TM gap above band 4 of a rectangular photonic crystal of round rods, with plane group p2gg

Light in the plane of an infinite crystal obeys −∇²E = (2πν)² εE, for the field perpendicular to the plane, where ν is 1 over the vacuum wavelength. The cell is spanned by perpendicular vectors of lengths 1 and 1.25. With centres in fractional coordinates, ε = 4 in discs of radius 0.14 centred at (0.2, 0.35), (0.3, 0.85), (0.7, 0.15) and (0.8, 0.65); and ε = 1 elsewhere. Bound max ν₄(k) and min ν₅(k) over the Brillouin zone.

Bounds, including that on |k|, are rounded outwards (lower ones down, upper ones up). So are the percentages that bound gap/midgap, which come from the printed bounds on ν.

Wave vectors are listed in the reciprocal basis, so exp(2πi G·r) is periodic for integers G = (h, j), and |G|² = h² + 0.64j². The discs fill f = 4×π×0.14²/1.25 ≈ 0.1970 of the cell. So ε has mean 1.591 and Fourier coefficients 3 × f F S, where F = 2J₁(x)/x at x = 2π|G| × radius, and S is the mean of exp(−2πi G·r) over the centres. These are the first few, with each entry calculated from unrounded values:

G | G² | x | F | S | coefficient
(0, 1) | 0.64 | 0.70 | 0.939 | 0 | 0
(1, 0) | 1 | 0.88 | 0.906 | 0 | 0
(1, 1) | 1.64 | 1.13 | 0.850 | −0.182 | −0.091
(0, 2) | 2.56 | 1.41 | 0.772 | −0.309 | −0.141
(1, 2) | 3.56 | 1.66 | 0.693 | 0.905 | 0.371
(2, 0) | 4 | 1.76 | 0.660 | −0.809 | −0.316
(2, 1) | 4.64 | 1.89 | 0.614 | −0.476 | −0.172

Write [g] for a function's matrix in the kept plane waves. Ritz's method, with [ε], gives upper bounds. By Cauchy–Schwarz, multiplication by a positive g is at least the operator that is [1/g]⁻¹ on those waves and 0 on the rest. Apply that to g = c − ε, with a constant c > 4. The omitted waves then decouple and see ε = c. So replacing [ε] by c − [1/g]⁻¹ gives lower bounds, so long as each omitted wave has |k + G|² ≥ cν².

Symmetry and time reversal leave 1/4 of the zone, a quadrilateral with corners Γ = (0, 0), Y = (0, 1/2), X = (1/2, 0) and S = (1/2, 1/2). There |k| ≤ 0.6404, so c = (least omitted |G| − 0.6404)²/1.04², rounded down, serves up to ν = 1.04. Where a coarse search puts the edges:

waves | next G² | c | ν₄ at Y | ν₅ at (3/8, 0) | time
15 | 4 | 1.7 | ≤ 0.721, no lower bound | ≤ 0.861, no lower bound | 4 ms
47 | 11.56 | 7.04 | [0.680, 0.698] | [0.821, 0.850] | 10 ms
133 | 35.24 | 25.9 | [0.6939, 0.6965] | [0.8434, 0.8458] | 35 ms
353 | 89.96 | 72.3 | [0.69564, 0.69613] | [0.84497, 0.84544] | 0.3 s

With 353 waves, the symmetry points and corners have:

k | vacuum ν² | ν₄ | ν₅
Γ | 0, 16/25 (×2), 1 (×2) | [0.674, 0.675] | [0.875, 0.877]
Y | 4/25 (×2), 29/25 (×4) | [0.695, 0.697] | [0.947, 0.948]
X | 1/4 (×2), 0.89 (×4) | [0.637, 0.638] | [0.850, 0.851]
S | 0.41 (×4), 1.69 (×4) | [0.504, 0.506] | [0.974, 0.976]

The quadratic form is convex in k. So on a triangle, the top Ritz value in the centre's four lowest states is greatest at a corner, and bounds ν₄ from above. Five triangles give ν₄ ≤ 0.7390:

corners | its ν there
Γ, Y, (1/4, 1/4) | 0.6924, 0.7360, 0.6870
Γ, X, (1/4, 1/4) | 0.7357, 0.6864, 0.6920
(1/4, 1/4), Y, (1/4, 1/2) | 0.6718, 0.7390, 0.6419
(1/4, 1/4), (1/4, 1/2), S | 0.6906, 0.6334, 0.5179
(1/4, 1/4), X, S | 0.6812, 0.6912, 0.5344

For ν₅, take the lower-bound form, replace it by its tangent in k at the centre, and add a large penalty, of rank four, on its own four lowest states there. The least eigenvalue is then at most ν₅², and concave in k, so it's least at a corner. Five triangles give ν₅ ≥ 0.7893:

corners | its ν there
Γ, Y, (1/4, 1/4) | 0.8343, 0.9135, 0.8648
Γ, (1/4, 0), (1/4, 1/4) | 0.8373, 0.8562, 0.8459
(1/4, 0), X, (1/4, 1/4) | 0.8500, 0.8095, 0.8667
(1/4, 1/4), Y, S | 0.8710, 0.8757, 0.9353
(1/4, 1/4), X, S | 0.8656, 0.7893, 0.9463

Now bisect the worst cell repeatedly, each half keeping its parent's bound if that is better.

triangles | max ν₄ ≤ | min ν₅ ≥ | gap/midgap ≥ | time
2 + 2 | 0.7610 | 0.7681 | 0.9% | 0.2 s
5 + 5 | 0.7390 | 0.7893 | 6.5% | 0.6 s
20 + 20 | 0.6995 | 0.8425 | 18.5% | 2.6 s
80 + 80 | 0.6974 | 0.8433 | 18.9% | 11 s

So 0.6974 < ν < 0.8433 has no TM mode. Conversely ν₄ ≥ 0.6968 at (0, 7/16) and ν₅ ≤ 0.8440 at (13/32, 0), which encloses both edges and limits the ratio to 19.2%. Before rounding, the cutoff's uncertainty in those two levels makes up 90% of the enclosures' combined width. Those two Ritz states hold 84% and 30% of their electric energy where ε = 4.

TE modes fill this gap: band 3 runs from below 0.576 at S to above 0.896 at Y.

With 147 waves and other sizes:

radius | max ν₄ | min ν₅
0.125 | [0.724, 0.732] | [0.869, 0.873]
0.135 | [0.704, 0.709] | [0.850, 0.855]
0.145 | [0.684, 0.689] | [0.829, 0.835]
0.155 | [0.667, 0.671] | [0.807, 0.813]

Raising ε anywhere lowers every frequency, so 0.732 < ν < 0.807 stays free of TM modes even if each radius errs independently by up to 0.015.